A copper complex with 9 nuclei, in a field

An electron spin 1/2 has H = 70 Sᶻ + Σ A S·I (model values, MHz) with 1 × ⁶³Cu (I = 3/2, A = 20) and 8 × ³¹P (I = 1/2, A = 10). Bound the lowest energy E at M = Sᶻ + Σ Iᶻ = −2, 0 and 3.

Bounds are rounded outwards (lower ones down, upper ones up), and the pieces' minima and the coefficients in Hψ/ψ are rounded down. Gains and percentages come from the printed bounds.

A star of bonds has no sign problem, so by Perron–Frobenius each group's total spin K is maximal in the lowest state, K = (3/2, 4). Give each a piece A S·K + βSᶻ − μm, with m = Sᶻ + Kᶻ. These sum to H − μM if Σβ = 70 + μ, and then E ≥ μM + the sum of their minima. Their lower Breit–Rabi levels are −A/4 − μm − ½√(A²(K+½)² + 2Aβm + β²), or AK/2 ± β/2 − μm in the stretched states m = ±(K+½). With μ = 0, β = (49, 21) gives E ≥ −43.604 − 33.869 = −77.473 at every M.

Barta's bound is E ≥ min Hψ/ψ for any ψ > 0, with the off-diagonal elements made negative. View a group as 2K qubits with n up, and take ψ = Π zⁿ. To the diagonal energy, flip-flops add −Σ|A|z(2K − n)/2 with the electron up, and −Σ|A|n/(2z) with it down.

M = −2. The basis state Sᶻ = −1/2, Kᶻ = (3/2, −3) gives E ≤ −(70 + 20×3/2 − 10×3)/2 = −35. With μ = −4.7 the minima are:
  A = 20, β = 22, at m = 0: −5 − ½√(40² + 22²) ≥ −27.826
  A = 10, β = 43.3, at m = −5/2: −2.5 − 11.75 − ½√(45² − 2165 + 43.3²) ≥ −35.077
So E ≥ −27.826 − 35.077 + 9.4 = −53.503. With z = (1.78, 0.795), Hψ/ψ is at least:
  electron up, Σn = 3: −85.2 + 27.8n₁ + 8.975n₂, least at (0, 3): −58.275
  electron down, Σn = 4: 0 − 15.618n₁ − 11.29n₂, least at (3, 1): −58.144
So E ≥ −58.275 by Barta. Diagonalizing 8 states certifies [−47.915, −47.914], with ⟨Kᶻ⟩ ≈ (0.36, −2.06).

M = 0. The basis state Sᶻ = −1/2, Kᶻ = (3/2, −1) gives E ≤ −(70 + 20×3/2 − 10×1)/2 = −45. With μ = −4.1 the minima are:
  A = 20, β = 20, at m = 0: −5 − ½√(40² + 20²) ≥ −27.361
  A = 10, β = 45.9, at m = −3/2: −2.5 − 6.15 − ½√(45² − 1377 + 45.9²) ≥ −34.894
So E ≥ −27.361 − 34.894 = −62.255. With z = (2, 2), Hψ/ψ is at least:
  electron up, Σn = 5: −140 + 30n₁ + 15n₂, least at (0, 5): −65
  electron down, Σn = 6: 0 − 15n₁ − 7.5n₂, least at (3, 3): −67.5
So E ≥ −67.5 by Barta. Diagonalizing 8 states certifies [−56.859, −56.858], with ⟨Kᶻ⟩ ≈ (0.80, −0.44).

M = 3. The basis state Sᶻ = −1/2, Kᶻ = (3/2, 2) gives E ≤ −(70 + 20×3/2 + 10×2)/2 = −60. With μ = −3 the minima are:
  A = 20, β = 26, at m = 1: −5 + 3 − ½√(40² + 1040 + 26²) ≥ −30.793
  A = 10, β = 41, at m = 3/2: −2.5 + 4.5 − ½√(45² + 1230 + 41²) ≥ −33.129
So E ≥ −30.793 − 33.129 − 9 = −72.922. With z = (3.7, 8.4), Hψ/ψ is at least:
  electron up, Σn = 8: −447 + 47n₁ + 47n₂, least at (3, 5): −71
  electron down, Σn = 9: 0 − 12.703n₁ − 5.596n₂, least at (3, 6): −71.685
So E ≥ −71.685 by Barta. Diagonalizing 7 states certifies [−67.5854, −67.5853], with ⟨Kᶻ⟩ ≈ (1.25, 2.18).

Each bound's distance from the upper end of E's enclosure, relative to that end's gain below the basis state. The last two bounds optimize a log ψ that is quadratic in the n's:
M | gain | pieces | Barta | quadratic, lower | quadratic, upper
−2 | 12.914 | 43% | 80% | −48.24 (2.5%) | −47.903 (0.085%)
0 | 11.858 | 46% | 90% | −57.58 (6.1%) | −56.846 (0.10%)
3 | 7.5853 | 70% | 54% | −67.88 (3.9%) | −67.5801 (0.069%)